Quantum Max Cut on a graph with 6 vertices and 12 edges, with weights

On 6 qubits, hᵢⱼ = (1 − SWAPᵢⱼ)/2 projects on a singlet. Bound the top eigenvalue λ of Σ w hᵢⱼ over the 12 edges:
w = 3 on 2–6, 3–4, 3–5, 4–5
w = 2 on 2–3, 2–4, 2–5, 3–6, 4–6, 5–6
w = 1 on 1–2, 1–6

Bounds are rounded outwards (lower ones down, upper ones up). Percentages come from the printed bounds, and the share of λ that the matching achieves is rounded down.

Any state's score bounds λ from below. A maximum cut, {1,4,5,6} | {2,3}, misses 1–6, 2–3, 4–5, 4–6, 5–6, and scores 16/2 as a product state. Singlets on the matching 2–6, 3–5 leave 1/4 on the other edges, and score 6 + 20/4 = 11.

From above, a star of d edges has Σh ≤ (d+1)/2, so the positive parts of 2⟨h⟩ − 1 form a fractional matching. Its dual, yᵢ + yⱼ ≥ w with y = 2 on {6}, 3/2 on {3,4,5} and 1 on {2} (0 elsewhere), gives λ ≤ (26 + 7.5)/2 = 16.75.

Squares of Hermitian operators are nonnegative, and expand by h² = h and {hᵢⱼ, hᵢₖ} = (hᵢⱼ + hᵢₖ − hⱼₖ)/2. Images are under the 12 symmetries generated by (4 5), (3 4) and (2 6).
  (7 − 4(h₂₃ + h₂₄ + h₂₅ + h₂₆))² = 49 − 16(h₂₃ + h₂₄ + h₂₅ + h₂₆) − 8(h₃₄ + h₃₅ + h₃₆ + h₄₅ + h₄₆ + h₅₆), weight 3, 2 images
  (7 − 4(h₂₃ + h₃₄ + h₃₅ + h₃₆))² = 49 − 16(h₂₃ + h₃₄ + h₃₅ + h₃₆) − 8(h₂₄ + h₂₅ + h₂₆ + h₄₅ + h₄₆ + h₅₆), weight 3, 3 images
  (3 − 2(h₁₂ + h₁₆ + h₂₆))² = 9 − 6(h₁₂ + h₁₆ + h₂₆), weight 14
  (3 − 2(h₃₄ + h₃₅ + h₄₅))² = 9 − 6(h₃₄ + h₃₅ + h₄₅), weight 14
The weighted sum is ≥ 0, with constant 2×3×49 + 3×3×49 + 14×9 + 14×9 = 987. Each coefficient of −h should reach 84w:
  1–2, 1–6: 14×6 = 84
  2–3, 2–4, 2–5, 3–6, 4–6, 5–6: 2×3×16 + 3×3×8 = 168
  2–6: 2×3×16 + 3×3×8 + 14×6 = 252
  3–4, 3–5, 4–5: 3×3×8 + 2×3×16 + 14×6 = 252
So λ ≤ 987/84 = 11.75.

Diagonalization certifies 10.99999 ≤ λ ≤ 11.00001. Measured from the lower end, the stars are 52% off and these squares 6.8%. At level k of a hierarchy, a semidefinite program finds the best sum of squares of degree-k polynomials in Paulis or swaps:
  Pauli level 1 (5 moments): λ ≤ 12.3501, 12% off
  swap level 1 (13 moments): λ ≤ 11.5625, 5.1% off
  Pauli level 2 (13 moments): λ ≤ 11.2989, 2.7% off
  swap level 2 (16 moments): λ ≤ 11.00001, <0.001% off

Uncertified ⟨h⟩ at swap level 1 (in brackets, one of several top eigenstates, symmetrized), for one edge of each symmetry class: 0.42 (0.61) on 1–2, 0.35 (0.37) on 2–3, 0.66 (0.27) on 2–6, 0.50 (0.50) on 3–4. The relaxation puts 4.285 on the 10 pairs within {2…6}, where a total spin ≥ 1/2 allows (5 − 1)(5 + 3)/8 = 4. That constraint alone gives 11.00001, closing over 99% of the gap.

Total spin 3 scores 0. For each lower total spin S, the top eigenvalue, and its bound from swap level 1 with ⟨hS²⟩ = S(S+1)⟨h⟩ imposed:
  S = 2, irrep [5,1], dimension 6 − 1 = 5: 6.5; bound 6.501
  S = 1, irrep [4,2], dimension 15 − 6 = 9: 11; bound 11.001
  S = 0, irrep [3,3], dimension 20 − 15 = 5: 11; bound 11.001
Only S = 0 and 1 have bounds reaching λ.

By the printed squares alone, the matching achieves 11/11.75 ≥ 93.6% of λ.